Model of an ion on its third red and first blue sidebands with a Kerr term: second level of a sector

A doublet (σz = ±1, σ₊ = σ₋† = |↑⟩⟨↓|) couples to an untruncated oscillator a. In units of a's quantum,
H = a†a + 0.1σz + 0.1a†²a² + 0.3(a³σ₊ + a†³σ₋) + 0.6(a†σ₊ + aσ₋).
Enclose the second-lowest eigenvalue E among the states that H connects to |0,↓⟩ (no quanta).

Bounds are rounded outwards (lower ones down, upper ones up). Gaps and percentage errors come from the printed numbers.

a³σ₊ annihilates |0,↓⟩, and a†σ₊ and a†³σ₋ alternately generate |0,↓⟩, |1,↑⟩, |4,↓⟩, |5,↑⟩, |8,↓⟩, …. In this chain d(n) = ⟨n|H|n⟩ and β(n) = ⟨n−1|H|n⟩², counting sites from 0.
|4j,↓⟩: d(2j) = 4j − 0.1 + 0.1(4j)(4j−1) = 1.6j² + 3.6j − 0.1, β(2j) = 0.09(4j)(4j−1)(4j−2).
|4j+1,↑⟩: d(2j+1) = (4j+1) + 0.1 + 0.1(4j+1)(4j) = 1.6j² + 4.4j + 1.1, β(2j+1) = 0.36(4j+1).
Thus d = −0.1, 1.1, 5.1, 7.1, 13.5, 16.3, 25.1, 28.7, … and β = 0, 0.36, 2.16, 1.8, 30.24, 3.24, 118.8, 4.68, ….

For any weight q > 0, a link can lower the energy by at most qψ(n)² + (β/q)ψ(n−1)², by a completed square. So H ≥ diag R, with R(n) = d(n) − q(n) − β(n+1)/q(n+1) and q(0) = 0. For the tail, q(2j) = 0.1(4j)(4j−1) and q(2j+1) = 0.1(4j+1) give
R(2j) = 1.6j² + 3.6j − 0.1 − 0.1(4j)(4j−1) − 3.6 = 4j − 3.7,
R(2j+1) = 1.6j² + 4.4j + 1.1 − 0.1(4j+1) − 0.9(4j+2) = 1.6j² + 0.4j − 0.8.
Beyond site 6, R(n) ≥ R(8) = 12.3 ≥ x = 0.885, so there the pivots of H − x, eliminated inwards by p(n) = d(n) − x − β(n+1)/p(n+1), are at least q(n). From q(7) = 1.3, rounding down:
p(6): 24.215 − 4.68/1.3 → 20.615
p(5): 15.415 − 118.8/20.615 → 9.652
p(4): 12.615 − 3.24/9.652 → 12.279
p(3): 6.215 − 30.24/12.279 → 3.752
p(2): 4.215 − 1.8/3.752 → 3.735
p(1): 0.215 − 2.16/3.735 → −0.364
p(0): −0.985 + 0.36/0.364 → 0.004
With one negative pivot, Sylvester's law of inertia allows at most one level below x, so E ≥ 0.885.

Cutting the chain after site 6 can only raise each level (Ritz). At x = 0.888, rounding up:
p(6): 24.212 → 24.212
p(5): 15.412 − 118.8/24.212 → 10.506
p(4): 12.612 − 3.24/10.506 → 12.304
p(3): 6.212 − 30.24/12.304 → 3.755
p(2): 4.212 − 1.8/3.755 → 3.733
p(1): 0.212 − 2.16/3.733 → −0.366
p(0): −0.988 + 0.36/0.366 → −0.004
Two are negative, so E < 0.888.

Likewise, with more digits and enough sites to converge, for levels 1 to 3:
level | uncoupled | lower | upper
1 | −0.1 | −0.4249 | −0.4248
2 | 1.1 | 0.8864 | 0.8865
3 | 5.1 | 3.3404 | 3.3405
Levels 1 and 2 stay at least 1.31 apart.

Levels 1 to 3 have the mean spacing D ≈ 1.88. Each row is a separate certificate, whose pivots keep more digits than the worked ones.
last site kept | lower (pivots) | upper (chain cut there) | gap/D | time
1 | 0.27 | 1.35 | 0.57 | 3 ms
2 | 0.27 | 0.94 | 0.36 | 4 ms
4 | 0.871 | 0.888 | 0.0090 | 4 ms
5 | 0.88598 | 0.88675 | 4.1e-4 | 5 ms
7 | 0.8864949 | 0.8864972 | 1.2e-6 | 5 ms
9 | 0.8864960859 | 0.8864960891 | 1.7e-9 | 6 ms

The uncertified eigenvector's largest weights are 65% on |1,↑⟩, 24% on |0,↓⟩ and 10% on |4,↓⟩, with ⟨a†a⟩ ≈ 1.13 and ⟨σz⟩ ≈ 0.317. Second-order perturbation theory about site 1 gives 1.1 + 0.36/1.2 − 2.16/4 ≈ 0.860, which is too low by 1.4% of D.